Frustration among twelve commuting Pauli strings on five qubits

Each site has a spin ½ with Pauli matrices X, Y, Z, and a string is a product of these. Using the relations among its commuting terms, find the lowest eigenvalue E₀ of
  (a) H = Z₁X₃ − 2X₂Z₄ + Z₁X₂X₅ − X₁Y₃Y₅ − 2X₂X₃X₅ + 2Y₂X₄Y₅ − 2Y₁Z₂Z₃Y₄ − Y₁Y₂Z₃X₄ − 2Z₁Z₂X₄Z₅ + Z₁Y₂Y₄Z₅ − 2Y₁Y₃Z₄Z₅ − 2Z₂X₃X₄Z₅
  (b) H = Z₁X₃ + Y₂X₄ + Z₁X₄X₅ − Y₂X₃X₅ − X₂Z₄Y₅ − Z₂Y₄Y₅ − Y₁X₂Z₃Z₄ − 2X₁X₂Y₃Z₄ − Z₁Z₂Z₄Z₅ + 2Z₁X₂Y₄Z₅ − Y₁Y₃X₄Z₅ − X₁Z₃X₄Z₅
  (c) H = −Z₁Y₃ + 2Z₂X₄ + Y₁Z₃Y₅ − X₁X₃Y₅ − Z₁X₄X₅ − 2Z₂Y₃X₅ − 2Y₂Z₄Y₅ + 2X₂Y₄Y₅ − Y₃X₄X₅ − 2X₁Y₂X₃Z₄ − 2Y₁Z₂X₃Z₅ − Y₂Y₃Y₄Z₅
  (d) H = −2Z₁X₃ − 3X₂Z₄ + 3Z₁X₂Z₅ − 3Y₁Z₃Y₅ − 5Z₁Z₄Z₅ + 4X₂X₃Z₅ − 5Y₂X₄Y₅ − 2X₁Z₂Y₃Y₄ − 3Z₁Z₂X₄X₅ − 3X₁Z₃Z₄X₅ − 5Y₂X₃Y₄X₅ − 5Z₂X₃X₄X₅

(a) Give each string the sign that H favours: g₁ = −Z₁X₃, g₂ = X₂Z₄, g₃ = −Z₁X₂X₅, g₄ = X₁Y₃Y₅, g₅ = X₂X₃X₅, g₆ = −Y₂X₄Y₅, g₇ = Y₁Z₂Z₃Y₄, g₈ = Y₁Y₂Z₃X₄, g₉ = Z₁Z₂X₄Z₅, g₁₀ = −Z₁Y₂Y₄Z₅, g₁₁ = Y₁Y₃Z₄Z₅, g₁₂ = Z₂X₃X₄Z₅. With the projectors uₖ = (1 − gₖ)/2,
  H = −19 + 2u₁ + 4u₂ + 2u₃ + 2u₄ + 4u₅ + 4u₆ + 4u₇ + 2u₈ + 4u₉ + 2u₁₀ + 4u₁₁ + 4u₁₂.

Where a product is −1, at least one factor is −1. Among the frustrated products are
  g₁g₉g₁₂ = (−Z₂X₃X₄Z₅)(Z₂X₃X₄Z₅) = −1, so u₁ + u₉ + u₁₂ ≥ 1
  g₂g₇g₈ = (−Y₁Y₂Z₃X₄)(Y₁Y₂Z₃X₄) = −1, so u₂ + u₇ + u₈ ≥ 1
  g₃g₆g₉ = (−Z₁Z₂X₄Z₅)(Z₁Z₂X₄Z₅) = −1, so u₃ + u₆ + u₉ ≥ 1
With weights 2, 2 and 2 they add up to 2u₁ + 2u₂ + 2u₃ + 2u₆ + 2u₇ + 2u₈ + 4u₉ + 2u₁₂ ≥ 6. No coefficient exceeds H's, so E₀ ≥ −19 + 6 = −13.

The strings g₁, g₂, g₃, g₄ and g₆ are independent, so some state has g₁ = g₂ = g₃ = g₄ = g₆ = 1. In it
  g₅ = g₁g₃ = 1
  g₇ = g₁g₂g₄g₆ = 1
  g₈ = −g₁g₄g₆ = −1
  g₉ = −g₃g₆ = −1
  g₁₀ = g₂g₃g₆ = 1
  g₁₁ = g₂g₃g₄ = 1
  g₁₂ = g₁g₃g₆ = 1
It pays for g₈ and g₉, and has energy −19 + 2 + 4 = −13. The bounds meet, so E₀ = −13.

(b) Let g₁ = −Z₁X₃, g₂ = −Y₂X₄, g₃ = −Z₁X₄X₅, g₄ = Y₂X₃X₅, g₅ = X₂Z₄Y₅, g₆ = Z₂Y₄Y₅, g₇ = Y₁X₂Z₃Z₄, g₈ = X₁X₂Y₃Z₄, g₉ = Z₁Z₂Z₄Z₅, g₁₀ = −Z₁X₂Y₄Z₅, g₁₁ = Y₁Y₃X₄Z₅, g₁₂ = X₁Z₃X₄Z₅. Then
  H = −14 + 2u₁ + 2u₂ + 2u₃ + 2u₄ + 2u₅ + 2u₆ + 2u₇ + 4u₈ + 2u₉ + 4u₁₀ + 2u₁₁ + 2u₁₂.

Among the frustrated products are
  g₁g₁₁g₁₂ = (−X₁Z₃X₄Z₅)(X₁Z₃X₄Z₅) = −1, so u₁ + u₁₁ + u₁₂ ≥ 1
  g₇g₁₀g₁₂ = (−X₁Z₃X₄Z₅)(X₁Z₃X₄Z₅) = −1, so u₇ + u₁₀ + u₁₂ ≥ 1
  g₁g₄g₅g₉ = (−Z₁Y₂X₅)(X₂Z₄Y₅)(Z₁Z₂Z₄Z₅) = (−Z₁Z₂Z₄Z₅)(Z₁Z₂Z₄Z₅) = −1, so u₁ + u₄ + u₅ + u₉ ≥ 1
  g₄g₆g₇g₁₁ = (−X₂X₃Y₄Z₅)(Y₁X₂Z₃Z₄)(Y₁Y₃X₄Z₅) = (−Y₁Y₃X₄Z₅)(Y₁Y₃X₄Z₅) = −1, so u₄ + u₆ + u₇ + u₁₁ ≥ 1
With weights 1, 1, 1 and 1 they add up to 2u₁ + 2u₄ + u₅ + u₆ + 2u₇ + u₉ + u₁₀ + 2u₁₁ + 2u₁₂ ≥ 4, so E₀ ≥ −14 + 4 = −10.

The strings g₁, g₂, g₃, g₅ and g₇ are independent, so some state has g₁ = g₂ = g₃ = g₅ = g₇ = 1. In it
  g₄ = −g₁g₂g₃ = −1
  g₆ = g₂g₅ = 1
  g₈ = g₁g₇ = 1
  g₉ = g₂g₃g₅ = 1
  g₁₀ = g₃g₅ = 1
  g₁₁ = g₁g₃g₅g₇ = 1
  g₁₂ = −g₃g₅g₇ = −1
It pays for g₄ and g₁₂, and has energy −14 + 2 + 2 = −10. The bounds meet, so E₀ = −10.

(c) Let g₁ = Z₁Y₃, g₂ = −Z₂X₄, g₃ = −Y₁Z₃Y₅, g₄ = X₁X₃Y₅, g₅ = Z₁X₄X₅, g₆ = Z₂Y₃X₅, g₇ = Y₂Z₄Y₅, g₈ = −X₂Y₄Y₅, g₉ = Y₃X₄X₅, g₁₀ = X₁Y₂X₃Z₄, g₁₁ = Y₁Z₂X₃Z₅, g₁₂ = Y₂Y₃Y₄Z₅. Then
  H = −18 + 2u₁ + 4u₂ + 2u₃ + 2u₄ + 2u₅ + 4u₆ + 4u₇ + 4u₈ + 2u₉ + 4u₁₀ + 4u₁₁ + 2u₁₂.

Among the frustrated products are
  g₁g₃g₄ = (−X₁X₃Y₅)(X₁X₃Y₅) = −1, so u₁ + u₃ + u₄ ≥ 1
  g₂g₆g₉ = (−Y₃X₄X₅)(Y₃X₄X₅) = −1, so u₂ + u₆ + u₉ ≥ 1
  g₂g₇g₈ = (X₂Y₄Y₅)(−X₂Y₄Y₅) = −1, so u₂ + u₇ + u₈ ≥ 1
  g₅g₈g₁₀g₁₁ = (Z₁X₂Z₄Z₅)(X₁Y₂X₃Z₄)(Y₁Z₂X₃Z₅) = (−Y₁Z₂X₃Z₅)(Y₁Z₂X₃Z₅) = −1, so u₅ + u₈ + u₁₀ + u₁₁ ≥ 1
With weights 2, 2, 2 and 2 they add up to 2u₁ + 4u₂ + 2u₃ + 2u₄ + 2u₅ + 2u₆ + 2u₇ + 4u₈ + 2u₉ + 2u₁₀ + 2u₁₁ ≥ 8, so E₀ ≥ −18 + 8 = −10.

The strings g₁, g₂, g₃, g₅ and g₇ are independent, so some state has g₁ = g₂ = g₅ = −1, g₃ = g₇ = 1. In it
  g₄ = −g₁g₃ = 1
  g₆ = −g₁g₂g₅ = 1
  g₈ = −g₂g₇ = 1
  g₉ = g₁g₅ = 1
  g₁₀ = −g₁g₃g₇ = 1
  g₁₁ = −g₁g₂g₃g₅ = 1
  g₁₂ = g₁g₅g₇ = 1
It pays for g₁, g₂ and g₅, and has energy −18 + 2 + 4 + 2 = −10. The bounds meet, so E₀ = −10.

(d) Let g₁ = Z₁X₃, g₂ = X₂Z₄, g₃ = −Z₁X₂Z₅, g₄ = Y₁Z₃Y₅, g₅ = Z₁Z₄Z₅, g₆ = −X₂X₃Z₅, g₇ = Y₂X₄Y₅, g₈ = X₁Z₂Y₃Y₄, g₉ = Z₁Z₂X₄X₅, g₁₀ = X₁Z₃Z₄X₅, g₁₁ = Y₂X₃Y₄X₅, g₁₂ = Z₂X₃X₄X₅. Then
  H = −43 + 4u₁ + 6u₂ + 6u₃ + 6u₄ + 10u₅ + 8u₆ + 10u₇ + 4u₈ + 6u₉ + 6u₁₀ + 10u₁₁ + 10u₁₂.

Among the frustrated products are
  g₂g₃g₅ = (−Z₁Z₄Z₅)(Z₁Z₄Z₅) = −1, so u₂ + u₃ + u₅ ≥ 1
  g₃g₇g₉ = (−Z₁Z₂X₄X₅)(Z₁Z₂X₄X₅) = −1, so u₃ + u₇ + u₉ ≥ 1
  g₄g₅g₁₀ = (−X₁Z₃Z₄X₅)(X₁Z₃Z₄X₅) = −1, so u₄ + u₅ + u₁₀ ≥ 1
  g₆g₇g₁₂ = (−Z₂X₃X₄X₅)(Z₂X₃X₄X₅) = −1, so u₆ + u₇ + u₁₂ ≥ 1
With weights 4, 2, 6 and 8 they add up to 4u₂ + 6u₃ + 6u₄ + 10u₅ + 8u₆ + 10u₇ + 2u₉ + 6u₁₀ + 8u₁₂ ≥ 20, so E₀ ≥ −43 + 20 = −23.

The strings g₁, g₂, g₃, g₄ and g₇ are independent, so some state has g₁ = g₂ = g₄ = g₇ = 1, g₃ = −1. In it
  g₅ = −g₂g₃ = 1
  g₆ = g₁g₃ = −1
  g₈ = g₁g₂g₄g₇ = 1
  g₉ = −g₃g₇ = 1
  g₁₀ = g₂g₃g₄ = −1
  g₁₁ = −g₁g₂g₃g₇ = 1
  g₁₂ = −g₁g₃g₇ = 1
It pays for g₃, g₆ and g₁₀, and has energy −43 + 6 + 8 + 6 = −23. The bounds meet, so E₀ = −23.